Width of the first band of the optical superlattice −5 cos 2x + 12 cos 4x + 8 cos 6x − 5 cos 8x

An atom on the infinite line has H = −d²/dx² + V with V = −5 cos 2x + 12 cos 4x + 8 cos 6x − 5 cos 8x, of period π, in recoil units. Bound the width of band 1, counting the lowest as 1.

Bounds are rounded outwards (lower ones down, upper ones up). Percentages, and bounds on the width for this V, come from the printed numbers.

V is even, so by Floquet theory gap n lies between the levels aₙ and bₙ that grow out of cos nx and sin nx. Band 1 runs from a₀ to min(a₁, b₁), and bounding all three as below shows that these are a₀ and a₁. Subdividing the period proves V ≥ v = −20.1, against −30 from the amplitudes alone.

a₀ is the lowest level among 1, cos 2x, cos 4x, …, where
V × 1 = −5 cos 2x + 12 cos 4x + 8 cos 6x − 5 cos 8x
V cos 2x = −2.5 + 6 cos 2x + 1.5 cos 4x + 3.5 cos 6x + 4 cos 8x − 2.5 cos 10x
V cos 4x = 6 + 1.5 cos 2x − 2.5 cos 4x − 2.5 cos 6x + 6 cos 8x + 4 cos 10x − 2.5 cos 12x
V cos 6x = 4 + 3.5 cos 2x − 2.5 cos 4x − 2.5 cos 8x + 6 cos 10x + 4 cos 12x − 2.5 cos 14x
V cos 8x = −2.5 + 4 cos 2x + 6 cos 4x − 2.5 cos 6x − 2.5 cos 10x + 6 cos 12x + 4 cos 14x − 2.5 cos 16x
Twice the mean of f(H − E)g, for f and g up to cos 8x, is the matrix

  [−2E, −5, 12, 8, −5]
  [−5, 10 − E, 1.5, 3.5, 4]
  [12, 1.5, 13.5 − E, −2.5, 6]
  [8, 3.5, −2.5, 36 − E, −2.5]
  [−5, 4, 6, −2.5, 64 − E]

At E = −6.43 its pivots in Gaussian elimination (exact in sign) are 12.9, 14.5, 6.11, 7.70 and −0.226. As one is negative, min–max gives a₀ < −6.43. On the omitted waves H − E ≥ q² + v − E, where q ≥ 10 is the wave number. So the Schur complement is at least the matrix minus Σ uuᵀ/(q² + v − E), with u each wave's column of couplings. For the lower bound take E = −6.58:

omitted | u | denominator
cos 10x | (0, −2.5, 4, 6, −2.5) | 100 − 20.1 + 6.58 = 86.48
cos 12x | (0, 0, −2.5, 4, 6) | 144 − 20.1 + 6.58 = 130.48
cos 14x | (0, 0, 0, −2.5, 4) | 196 − 20.1 + 6.58 = 182.48
cos 16x | (0, 0, 0, 0, −2.5) | 256 − 20.1 + 6.58 = 242.48

The entries that change are
(2, 2): 16.58 − 6.25/86.48 ≈ 16.5077
(2, 3): 1.5 + 10/86.48 ≈ 1.6156
(2, 4): 3.5 + 15/86.48 ≈ 3.6735
(2, 5): 4 − 6.25/86.48 ≈ 3.9277
(3, 3): 20.08 − 16/86.48 − 6.25/130.48 ≈ 19.8471
(3, 4): −2.5 − 24/86.48 + 10/130.48 ≈ −2.7009
(3, 5): 6 + 10/86.48 + 15/130.48 ≈ 6.2306
(4, 4): 42.58 − 36/86.48 − 16/130.48 − 6.25/182.48 ≈ 42.0068
(4, 5): −2.5 + 15/86.48 − 24/130.48 + 10/182.48 ≈ −2.4557
(5, 5): 70.58 − 6.25/86.48 − 36/130.48 − 16/182.48 − 6.25/242.48 ≈ 70.1184

The pivots become 13.2, 14.6, 6.29, 7.89 and 2.09. As none is negative, a₀ ≥ −6.58.

a₁ is the lowest level among cos x, cos 3x, cos 5x, …, where
V cos x = −2.5 cos x + 3.5 cos 3x + 10 cos 5x + 1.5 cos 7x − 2.5 cos 9x
V cos 3x = 3.5 cos x + 4 cos 3x − 5 cos 5x + 6 cos 7x + 4 cos 9x − 2.5 cos 11x
V cos 5x = 10 cos x − 5 cos 3x − 2.5 cos 7x + 6 cos 9x + 4 cos 11x − 2.5 cos 13x
V cos 7x = 1.5 cos x + 6 cos 3x − 2.5 cos 5x − 2.5 cos 9x + 6 cos 11x + 4 cos 13x − 2.5 cos 15x
V cos 9x = −2.5 cos x + 4 cos 3x + 6 cos 5x − 2.5 cos 7x − 2.5 cos 11x + 6 cos 13x + 4 cos 15x − 2.5 cos 17x
Up to cos 9x the matrix is

  [−1.5 − E, 3.5, 10, 1.5, −2.5]
  [3.5, 13 − E, −5, 6, 4]
  [10, −5, 25 − E, −2.5, 6]
  [1.5, 6, −2.5, 49 − E, −2.5]
  [−2.5, 4, 6, −2.5, 81 − E]

At E = −6.46 its pivots are 4.96, 17.0, 2.74, 52.1 and −0.348. As one is negative, a₁ < −6.46. For the lower bound take E = −6.48:

omitted | u | denominator
cos 11x | (0, −2.5, 4, 6, −2.5) | 121 − 20.1 + 6.48 = 107.38
cos 13x | (0, 0, −2.5, 4, 6) | 169 − 20.1 + 6.48 = 155.38
cos 15x | (0, 0, 0, −2.5, 4) | 225 − 20.1 + 6.48 = 211.38
cos 17x | (0, 0, 0, 0, −2.5) | 289 − 20.1 + 6.48 = 275.38

The entries that change are
(2, 2): 19.48 − 6.25/107.38 ≈ 19.422
(2, 3): −5 + 10/107.38 ≈ −4.907
(2, 4): 6 + 15/107.38 ≈ 6.140
(2, 5): 4 − 6.25/107.38 ≈ 3.942
(3, 3): 31.48 − 16/107.38 − 6.25/155.38 ≈ 31.291
(3, 4): −2.5 − 24/107.38 + 10/155.38 ≈ −2.659
(3, 5): 6 + 10/107.38 + 15/155.38 ≈ 6.190
(4, 4): 55.48 − 36/107.38 − 16/155.38 − 6.25/211.38 ≈ 55.012
(4, 5): −2.5 + 15/107.38 − 24/155.38 + 10/211.38 ≈ −2.467
(5, 5): 87.48 − 6.25/107.38 − 36/155.38 − 16/211.38 − 6.25/275.38 ≈ 87.092

The pivots become 4.98, 17.0, 2.81, 51.5 and 0.352. As none is negative, a₁ ≥ −6.48.

So −0.05 ≤ a₁ − a₀ ≤ 0.12, which gives no useful lower bound on the width. With other numbers of waves in each sector:

waves | a₀ | a₁ | uncertainty/width | time
1 | [−18, 1] | [−14, −1] | 4.6×10⁴% | 2 ms
2 | [−12, −1] | [−10.4, −2.3] | 2.7×10⁴% | 2 ms
3 | [−7.6, −5.0] | [−6.58, −6.13] | 4371% | 2 ms
4 | [−6.66, −6.18] | [−6.57, −6.14] | 1304% | 2 ms
5 | [−6.58, −6.43] | [−6.479, −6.461] | 241% | 2 ms
6 | [−6.5468, −6.5390] | [−6.4773, −6.4679] | 25% | 2 ms
7 | [−6.5465, −6.5424] | [−6.47630, −6.47568] | 6.8% | 2 ms
8 | [−6.546025, −6.545966] | [−6.47626, −6.47614] | 0.26% | 2 ms
9 | [−6.546025, −6.545973] | [−6.4762459, −6.4762367] | 0.088% | 2 ms
10 | [−6.54602117, −6.54602072] | [−6.47624542, −6.47624487] | 0.0014% | 2 ms
11 | [−6.54602117, −6.54602077] | [−6.47624541, −6.47624531] | 0.00072% | 2 ms

The width therefore lies in [0.06977536, 0.06977586], about 7.0% of the free value 1 − 0.

A band's Wannier function is centred on x = 0 if its two edges have the same parity, and on π/2 otherwise (Kohn, Zak). Certified with up to 24 waves, and rounded outwards:

band | bottom | top | centre
1 | a₀ ≥ −6.547 | a₁ ≤ −6.476 | 0
2 | b₁ ≥ −5.902 | b₂ ≤ −5.815 | 0
3 | a₂ ≥ 10.172 | a₃ ≤ 12.190 | 0

Changing one amplitude:

amplitude of cos 8x | width of band 1
5 | [0.0565, 0.0566]
0 | [0.0657, 0.0658]
−2.5 | [0.0685, 0.0686]
−5 | [0.0697, 0.0698]
−10 | [0.0680, 0.0681]
−15 | [0.0616, 0.0617]